At which order in the interaction does each density-matrix bound fail? HNCHCHO, (6e, 6o)

The model geometry is planar Cs, with these bond lengths in Å: C1–N 1.26; C1–C2 1.49; C2–O 1.20; N–H1 1.02; C1–H2 1.09; C2–H3 1.11. Angles: N–C1–C2 126°, O–C2–C1 125°, H2–C1–C2 116°, H3–C2–C1 113°, H1–N–C1 115°. Dihedrals: N–C1–C2–O 180°, H1–N–C1–C2 0°. H is the Coulomb Hamiltonian of 6 electrons in the 6 active orbitals of a ¹A′ CASSCF/cc-pVDZ solution, with 12 inner orbitals (11 a′, 1 a″) kept full. The orbitals listed are the canonical Hartree–Fock orbitals of this H. This finite model is defined by its integrals in double precision, and its lower bounds say nothing about the continuum.

Orbitals (Cs labels; main atomic weights):
1 (a′): σ(C2–O); O 2p 59%, C2 2p 18%
2 (a′): σ(C2–H3); C2 2p 42%, H3 1s 42%
3 (a″): π(C2–O); O 2p 63%, C2 2p 35%
4 (a″): π*(C2–O); C2 2p 59%, O 2p 35%
5 (a′): σ*(C2–H3); H3 1s 49%, C2 2s 23%
6 (a′): σ*(C2–O); C2 2p 38%, O 2p 22%, O 2s 14%, non-valence 10%

The determinant Φ with occupations |222000⟩ lies at −206.7707 hartree. E is H's lowest singlet eigenvalue, in millihartree (mEh) from there, and −E will be called the correlation energy. Now let F be Φ's Fock operator and H(λ) = F + λ(H − F), with integrals again in double precision. E(λ) is its lowest singlet eigenvalue minus ⟨Φ|H(λ)|Φ⟩. How do the lower bounds on E(λ)/λ² depend on λ?

Energy bounds are rounded outwards (lower ones down, upper ones up). The gaps and percentages that follow come from the printed numbers.

⟨H⟩ is linear in the one- and two-electron density matrices (the moments), so its minimum under conditions that every state obeys is a lower bound, here certified in interval arithmetic. The minimizing moments are called the optimum. With annihilators a, occupations n = a†a and their total N, ⟨B†B⟩ ≥ 0 for any linear combination B of monomials aa (D), a†a† (Q) or a†a (G). For aaa (T1) or a†aa (T2), the three-electron terms cancel in ⟨B†B + BB†⟩ ≥ 0. The moments are spin-invariant, and obey the sum rules ⟨X(N − 6)⟩ = ⟨XS_z⟩ = 0 for X = 1 or a†a.

The orbital energies are −957, −689, −545, 273, 652, 1039 mEh. As λ → 0, E/λ² tends to the MP2 energy. In it, moving electrons i,j → a,b gives −c(x² + y² − xy)/Δ, with the repulsion integrals x = (i,a|j,b) and y = (i,b|j,a), the rise Δ in orbital energies, and c = 1, 2 or 4 orderings of the indices. The largest terms are:
1,3 → 4,6: (1,4|3,6) = −24 and (1,6|3,4) = −134, so −4×(24² + 134² − 24×134)/2814 = −21.8
3,3 → 4,4: (3,4|3,4) = 183, so −183²/1636 = −20.5
2,2 → 5,5: (2,5|2,5) = 151, so −151²/2682 = −8.5
1,1 → 6,6: (1,6|1,6) = 162, so −162²/3992 = −6.6
2,3 → 4,6: (2,4|3,6) = 2 and (2,6|3,4) = 60, so −4×(2² + 60² − 2×60)/2546 = −5.5
1,3 → 4,5: (1,4|3,5) = 14 and (1,5|3,4) = 45, so −4×(14² + 45² − 14×45)/2427 = −2.6
1,2 → 6,6: (1,6|2,6) = −63, so −2×63²/3724 = −2.1
From unrounded integrals, all terms add up to −73.94 (uncertified).

Bounds on E/λ², from above by the numerically exact full-CI state Ψ, with each gap as a share of that correlation energy. Pauli caps each spin orbital at one electron, and – was not solved.
λ | weight of Φ | upper | D+Pauli | DQ | DG | DQG | DQG+T1 | DQG+T1+T2
1/32 | 0.99997 | −74.3613 | −27456 (36822%) | −266.5 (258%) | −78.25 (5.2%) | −76.278 (2.6%) | −74.5049 (0.19%) | –
1/16 | 0.99988 | −74.7889 | −14126 (18788%) | −267.0 (257%) | −78.72 (5.3%) | −76.740 (2.6%) | −74.9335 (0.19%) | –
1/8 | 0.9995 | −75.6652 | −7487 (9795%) | −268.0 (254%) | −79.70 (5.3%) | −77.70 (2.7%) | −75.8174 (0.20%) | −75.6658 (0.00079%)
1/4 | 0.9979 | −77.5098 | −4195 (5312%) | −270.6 (249%) | −81.80 (5.5%) | −79.75 (2.9%) | −77.7018 (0.25%) | −77.5131 (0.0043%)
1/2 | 0.9903 | −81.6389 | −2558 (3033%) | −279.2 (242%) | −86.62 (6.1%) | −84.49 (3.5%) | −82.020 (0.47%) | −81.6623 (0.029%)
1 | 0.948 | −92.5955 | −1700 (1736%) | −319 (245%) | −99.89 (7.9%) | −97.78 (5.6%) | −93.843 (1.3%) | −92.7768 (0.20%)
2 | 0.434 | −148.814 | −1254 (743%) | −687 (362%) | −162.15 (9.0%) | −158.15 (6.3%) | −151.67 (1.9%) | −149.421 (0.41%)
−1/2 | 0.9936 | −67.9763 | −2831 (4065%) | −262.9 (287%) | −71.42 (5.1%) | −69.763 (2.6%) | −68.321 (0.51%) | −67.9815 (0.0076%)
−1 | 0.978 | −63.1016 | −1840 (2816%) | −264 (318%) | −66.54 (5.4%) | −65.16 (3.3%) | −63.878 (1.2%) | −63.1253 (0.038%)
seconds at λ = 1 | – | – | 0.04 | 0.06 | 0.09 | 0.1 | 0.2 | 0.8

If a gap in E goes as λᵖ, then doubling λ multiplies the gap in E/λ² by 2ᵖ⁻².
conditions | λ | p
D+Pauli | 1/32 to 1/16 | 2 + log₂(14051.2111/27381.6387) = 1.0
DQ | 1/32 to 1/16 | 2 + log₂(192.2111/192.1387) = 2.0
DG | 1/32 to 1/16 | 2 + log₂(3.9311/3.8887) = 2.0
DQG | 1/32 to 1/16 | 2 + log₂(1.9511/1.9167) = 2.0
DQG+T1 | 1/32 to 1/16 | 2 + log₂(0.1446/0.1436) = 2.0
DQG+T1+T2 | 1/4 to 1/2 | 2 + log₂(0.0234/0.0033) = 4.8
To judge by these couplings: D+Pauli fails already at first order; DQ, DG, DQG and DQG+T1 get the second-order (MP2) term wrong; DQG+T1+T2 has an error that falls much faster than λ².

An eigenvalue is the least value of a condition's mean square over B with coefficients of norm 1. These are uncertified, like the moments below (– if above −10⁻⁵).
λ | 1/8 | 1/4 | 1/2 | 1 | 2 | −1/2 | −1
G at the DQ optimum | −0.0093 | −0.039 | −0.17 | −0.65 | −2.0 | −0.11 | −0.35
T1 at the DQG optimum | −0.00003 | −0.00013 | −0.00060 | −0.0040 | −0.033 | −0.00041 | −0.0013
T2 at the DQG optimum | −0.00005 | −0.00021 | −0.00093 | −0.0056 | −0.057 | −0.00072 | −0.0022

At λ = 1/4, the DQ optimum violates G, for example on orbitals 2 [σ(C2–H3)] and 5 [σ*(C2–H3)]. Take B₁ = a†₅↓a₂↓ and B₂ = a†₂↑a₅↑.
rounded mean of | Ψ | DQ
B₁†B₁ = n₂↓(1−n₅↓) = n₂↓ − n₂↓n₅↓ | 0.9995 | 0.9962
B₂†B₂ = (1−n₂↑)n₅↑ = n₅↑ − n₂↑n₅↑ | 0.0003 | 0.0004
B₁†B₂ = a†₂↓a₅↓a†₂↑a₅↑ = a†₂↑a†₂↓a₅↓a₅↑ | −0.0153 | −0.0522
In the last column the cross term's size exceeds the Cauchy–Schwarz limit √(0.9962×0.0004) = 0.0200. For B = B₁ + 13B₂, ⟨B†B⟩ = 0.9962 + 169×0.0004 − 26×0.0522 = −0.2934, against 0.6524 in Ψ.

At λ = 1/4, the DQG optimum violates T1, for example on orbitals 1 [σ(C2–O)], 2 [σ(C2–H3)], 5 [σ*(C2–H3)] and 6 [σ*(C2–O)]. Take B₁ = a₆↑a₅↓a₁↑ and B₂ = a₆↑a₅↓a₂↑ (braces are anticommutators).
rounded mean of | Ψ | DQG
{B₁†, B₁} = n₁↑n₅↓n₆↑ + (1−n₁↑)(1−n₅↓)(1−n₆↑) = 1 − n₁↑ − n₅↓ − n₆↑ + n₁↑n₅↓ + n₁↑n₆↑ + n₅↓n₆↑ | 0.00007 | 0.00002
{B₂†, B₂} = n₂↑n₅↓n₆↑ + (1−n₂↑)(1−n₅↓)(1−n₆↑) | 0.00003 | 0.00000
{B₁†, B₂} = [n₅↓n₆↑ − (1−n₅↓)(1−n₆↑)]a†₁↑a₂↑ = −(1 − n₅↓ − n₆↑)a†₁↑a₂↑ | 0.00003 | 0.00006
In the last column B₂ has a mean square of about zero, which by Cauchy–Schwarz leaves no room for such a cross term. For B = B₁ − B₂, ⟨B†B + BB†⟩ = 0.00002 + 0.00000 − 2×0.00006 = −0.00010, against 0.00004 in Ψ.

At λ = 1/4, the DQG optimum violates T2, for example on orbitals 1 [σ(C2–O)], 2 [σ(C2–H3)] and 6 [σ*(C2–O)]. Take B₁ = a†₂↓a₆↑a₁↑ and B₂ = a†₂↓a₆↑a₂↑.
rounded mean of | Ψ | DQG
{B₁†, B₁} = n₁↑(1−n₂↓)n₆↑ + (1−n₁↑)n₂↓(1−n₆↑) = n₂↓ − n₁↑n₂↓ + n₁↑n₆↑ − n₂↓n₆↑ | 0.00009 | 0.00009
{B₂†, B₂} = n₂↑(1−n₂↓)n₆↑ + (1−n₂↑)n₂↓(1−n₆↑) | 0.00004 | −0.00001
{B₁†, B₂} = [(1−n₂↓)n₆↑ − n₂↓(1−n₆↑)]a†₁↑a₂↑ = −(n₂↓ − n₆↑)a†₁↑a₂↑ | 0.00005 | 0.00010
The last column's −0.00001 for B₂ is already impossible, and the cross term makes it worse. For B = B₁ − B₂, ⟨B†B + BB†⟩ = 0.00009 − 0.00001 − 2×0.00010 = −0.00012, against 0.00003 in Ψ.

At λ = 2, the DQ optimum violates G, for example on orbitals 2 [σ(C2–H3)], 3 [π(C2–O)] and 5 [σ*(C2–H3)]. Take B₁ = a†₃↑a₂↓ and B₂ = a†₃↑a₅↓.
rounded mean of | Ψ | DQ
B₁†B₁ = n₂↓(1−n₃↑) = n₂↓ − n₂↓n₃↑ | 0.332 | 0.105
B₂†B₂ = (1−n₃↑)n₅↓ = n₅↓ − n₃↑n₅↓ | 0.051 | −0.023
B₁†B₂ = (1 − n₃↑)a†₂↓a₅↓ | −0.012 | −0.449
The last column's −0.023 for B₂ is already impossible, and the cross term makes it worse. For B = B₁ + B₂, ⟨B†B⟩ = 0.105 − 0.023 − 2×0.449 = −0.816, against 0.359 in Ψ.

At λ = −1, the DG optimum violates Q, for example on orbitals 2 [σ(C2–H3)], 3 [π(C2–O)] and 4 [π*(C2–O)]. Take B₁ = a†₄↑a†₄↓, B₂ = a†₃↑a†₃↓ and B₃ = a†₂↑a†₂↓.
rounded mean of | Ψ | DG
B₁†B₁ = (1−n₄↑)(1−n₄↓) = 1 − n₄↑ − n₄↓ + n₄↑n₄↓ | 0.9827 | 0.9828
B₂†B₂ = (1−n₃↑)(1−n₃↓) = 1 − n₃↑ − n₃↓ + n₃↑n₃↓ | 0.0077 | 0.0083
B₃†B₃ = (1−n₂↑)(1−n₂↓) = 1 − n₂↑ − n₂↓ + n₂↑n₂↓ | 0.0022 | 0.0025
B₁†B₂ = a₄↓a₄↑a†₃↑a†₃↓ = a†₃↑a†₃↓a₄↓a₄↑ | 0.0861 | 0.0913
B₁†B₃ = a₄↓a₄↑a†₂↑a†₂↓ = a†₂↑a†₂↓a₄↓a₄↑ | 0.0097 | 0.0201
B₂†B₃ = a₃↓a₃↑a†₂↑a†₂↓ = a†₂↑a†₂↓a₃↓a₃↑ | 0.0011 | 0.0001
For B = B₁ − 8B₂ − 4B₃, the last column gives ⟨B†B⟩ = 0.9828 + 64×0.0083 + 16×0.0025 − 16×0.0913 − 8×0.0201 + 64×0.0001 = −0.0612, against 0.1259 in Ψ.

The DQ gap is 31 times the DG gap with repulsion (λ = 1), and 58 times it with attraction (λ = −1).